Choosing moments to bound the energy of a 12-site piece of the triangular lattice in the attractive Hubbard model

The sites, with one orbital each, lie on a triangular grid:

   1
 2   3   4   5   6   7   8
   9      10  11      12

The 17 nearest-neighbour bonds are 1–2–…–8, 10–11, 1–3, 2–9, 3–9, 4–10, 5–10, 5–11, 6–11, 7–12 and 8–12. The Hamiltonian is H = −t Σ hᵢⱼ + U Σ nᵢ↑nᵢ↓, where hᵢⱼ = Σσ (c†ᵢσ cⱼσ + h.c.) hops along a bond. Here t = −1 and U = −2, so energies are in units of |t|.

E₀ is the lowest energy of this finite lattice model with 12 electrons. Which of 11 families of constraints raise a lower bound on it most cheaply?

Bounds are rounded outwards (lower ones down, upper ones up), and in the table of candidates, shares between 1.5% and 2% are rounded down. Unless stated otherwise, gaps and percentages come from the printed numbers.

The one-electron levels are −2, −1.902, −1.443, −1 (three times), −0.177, 0, 0.737, 2.082, 2.599 and 3.104, so 12 free electrons close a shell below a gap of 0.823, at a total of −16.69. With the interaction, the best determinant found gives E₀ ≤ −23.299, and a Lanczos vector of spin 0 over 853,776 determinants gives E₀ ≤ −23.884. Their difference, 0.585, serves as the correlation energy.

A ground state makes the matrix ⟨A†B⟩ positive semidefinite for A, B in any list of operators, and has ⟨A†(Σnᵢ − 12)⟩ = 0, so the least ⟨H⟩ under these conditions is a lower bound. The first list has 1, cᵢσ, nᵢ, nᵢ↑nᵢ↓, cᵢ↑cᵢ↓, the spins Sᵢ and their adjoints. Averaging over spin rotations and the four permutations of the sites that preserve H leaves 347 unknown moments, and the bound is −28.691, which up to rounding is the free value plus U for six pairs. No state has the optimal moments found. They make site 8 empty, single and double with probabilities p₀ = 0.393, p₁ = 0.000 and p₂ = 0.607, for which Cauchy–Schwarz limits √(⟨h₇₈⟩² + ⟨h₈,₁₂⟩²) to √(8p₁)(√p₀ + √p₂) = 0.00, yet they have √(0.966² + 1.571²) = 1.84.

At site 2 the equations of motion are
  [c₂↑, H] = c₁↑ + c₃↑ + c₉↑ − 2n₂↓c₂↑,
  [n₂↓c₂↑, H] = −2n₂↓c₂↑ + (n₂↓c₁↑ − S⁻₂c₁↓ + c†₁↓c₂↑c₂↓) + (n₂↓c₃↑ − S⁻₂c₃↓ + c†₃↓c₂↑c₂↓) + (n₂↓c₉↑ − S⁻₂c₉↓ + c†₉↓c₂↑c₂↓).
They suggest some of these 11 candidates, each taken together with adjoints, spin-rotated images and i ↔ j:
- Hubbard operators: nᵢ↓cᵢ↑ on the 12 sites
- hops: Σσ c†ᵢσ cⱼσ on the 17 bonds
- singlet pairs: cᵢ↑cⱼ↓ − cᵢ↓cⱼ↑ on the 17 bonds
- spin-dressed electrons: Sᶻᵢcⱼ↑ + S⁻ᵢcⱼ↓ on the 17 bonds
- charge-dressed electrons: nᵢcⱼ↑ on the 17 bonds
- pair-dressed holes: c†ⱼ↓cᵢ↑cᵢ↓ on the 17 bonds
- spin-dressed Hubbard operators: Sᶻᵢ(nⱼ↓ − ½)cⱼ↑ + S⁻ᵢ(nⱼ↑ − ½)cⱼ↓ on the 17 bonds
- distant pairs: cᵢσ cₖσ′ on the 13 pairs i, k two bonds apart
- two-site density matrices: ρ ⪰ 0 on the 17 bonds
- three-site density matrices: ρ ⪰ 0 on the 22 connected triples
- stationarity conditions: ⟨[H, A†B]⟩ = 0, true of any eigenstate, for A and B of the form cᵢ↑ or nᵢ↓cᵢ↑

Each round tries every candidate left. The table gives the share of the remaining gap that it closes, and in brackets the moments that it adds. Of those that close at least 2% and a third of the round's largest share, the best per added moment is kept. A row ends when its family is kept, and too large means over 3500 moments. We stop after six rounds. Figures for sets whose bounds aren't printed use unrounded values.

candidate | round 1 | round 2 | round 3 | round 4 | round 5 | round 6
Hubbard operators | 88% (139) | 83% (98)
hops | 51% (437) | 26% (410) | 3% (410) | 0% (356) | 0% (328) | too large
singlet pairs | 0% (238) | 12% (211) | 5% (211) | 0% (211) | 0.1% (171) | 0.4% (143)
spin-dressed electrons | 54% (592) | 26% (551) | 47% (747) | 47% (1224) | too large | too large
charge-dressed electrons | 0% (579) | 14% (538) | 54% (734)
pair-dressed holes | 0% (553) | 22% (526) | 28% (749) | 48% (1224)
spin-dressed Hubbard operators | 15% (644) | 34% (603) | 18% (747) | 17% (1341) | too large | too large
distant pairs | 0% (217) | 1% (217) | 0% (196) | 0% (196) | 0% (149) | 0% (149)
two-site density matrices | 39% (41)
three-site density matrices | 74% (1287) | 58% (1246) | 40% (1214) | 26% (1008) | 18% (795)
stationarity conditions | 0% (182) | 1.8% (169) | 1% (135) | 1% (135) | 1% (135) | 6% (96)

round | added | moments | largest block | seconds for the kept set | E₀ ≥ | gap/correlation energy
1 | two-site density matrices | 388 | 20 | 0.2 | −26.838 | 505%
2 | Hubbard operators | 486 | 20 | 0.2 | −24.396 | 88%
3 | charge-dressed electrons | 1220 | 47 | 1 | −24.119 | 40%
4 | pair-dressed holes | 2444 | 74 | 6.0 | −24.007 | 21%
5 | three-site density matrices | 3239 | 74 | 15 | −23.985 | 17%
6 | stationarity conditions | 3335 | 74 | 23 | −23.979 | 16%

The pair-dressed holes work together with the two-site density matrices: they raise the bound by under 0.001 in round 1, but by 0.661 in round 2. Once the Hubbard operators are in, the gain from three-site density matrices falls from 1.703 to 0.205. Leaving one family out of the final set multiplies its gap by 1.00 (two-site density matrices), 4.8 (Hubbard operators), 2.0 (charge-dressed electrons), 1.78 (pair-dressed holes), 1.27 (three-site density matrices) and 1.06 (stationarity conditions).

Here are some uncertified moments of the optima found, beside the symmetry-averaged trial state's. Some spin correlations are left out.

moment | round 1 | round 2 | round 6 | trial state
⟨n₁⟩ | 0.597 | 0.645 | 0.528 | 0.522
⟨n₂⟩ | 1.220 | 1.272 | 1.363 | 1.372
⟨n₃⟩ | 1.148 | 1.205 | 1.267 | 1.289
⟨n₄⟩ | 0.821 | 0.681 | 0.609 | 0.571
⟨n₅⟩ | 1.355 | 1.347 | 1.438 | 1.460
⟨n₆⟩ | 0.858 | 0.725 | 0.647 | 0.610
⟨n₇⟩ | 1.074 | 1.100 | 1.169 | 1.190
⟨n₁↑n₁↓⟩ | 0.243 | 0.217 | 0.128 | 0.123
⟨n₂↑n₂↓⟩ | 0.534 | 0.486 | 0.515 | 0.515
⟨n₃↑n₃↓⟩ | 0.509 | 0.440 | 0.452 | 0.457
⟨n₄↑n₄↓⟩ | 0.361 | 0.193 | 0.149 | 0.124
⟨n₅↑n₅↓⟩ | 0.612 | 0.532 | 0.555 | 0.561
⟨n₆↑n₆↓⟩ | 0.376 | 0.215 | 0.165 | 0.141
⟨n₇↑n₇↓⟩ | 0.458 | 0.399 | 0.406 | 0.407
⟨h₁₂⟩ | −1.087 | −1.024 | −1.034 | −1.036
⟨h₁₃⟩ | −0.806 | −0.793 | −0.791 | −0.794
⟨h₂₃⟩ | −0.820 | −0.822 | −0.840 | −0.864
⟨h₃₄⟩ | −1.131 | −1.038 | −1.053 | −1.046
⟨h₄₅⟩ | −0.958 | −0.835 | −0.827 | −0.822
⟨h₄,₁₀⟩ | −0.840 | −0.736 | −0.658 | −0.625
⟨h₅₆⟩ | −0.960 | −0.837 | −0.823 | −0.816
⟨S₁·S₂⟩ | – | – | −0.086 | −0.087
⟨S₁·S₃⟩ | – | – | −0.056 | −0.055
⟨S₂·S₃⟩ | – | – | −0.062 | −0.064
⟨S₃·S₄⟩ | – | – | −0.085 | −0.084
⟨S₄·S₅⟩ | – | – | −0.065 | −0.055
⟨S₄·S₁₀⟩ | – | – | −0.048 | −0.039

With the multipliers checked in interval arithmetic, the families kept give −23.979 ≤ E₀ ≤ −23.884. For other values of U, here is the bracket with the first list and Hubbard operators, and the share of it that one more family closes.

U | −8 | 1 | 2 | 4 | 8 | 16
E₀ ≤ | −53.065 | −13.687 | −11.084 | −7.389 | −4.327 | −2.302
E₀ ≥ | −54.715 | −13.928 | −12.133 | −9.657 | −6.675 | −3.929
hops | 0% | 0.2% | 3% | 2% | 2% | 1%
singlet pairs | 0% | 0% | 6% | 6% | 8% | 10%
spin-dressed electrons | 22% | 77% | 74% | 65% | 74% | 81%
charge-dressed electrons | 59% | 48% | 27% | 19% | 20% | 17%
pair-dressed holes | 30% | 19% | 16% | 11% | 10% | 7%
spin-dressed Hubbard operators | 21% | 23% | 18% | 21% | 40% | 71%
distant pairs | 0% | 0% | 0% | 0% | 0% | 0%
two-site density matrices | 16% | 3% | 9% | 10% | 15% | 19%
three-site density matrices | 57% | 45% | 56% | 49% | 56% | 60%
stationarity conditions | 0.3% | 0.3% | <0.1% | 0% | 0% | 0%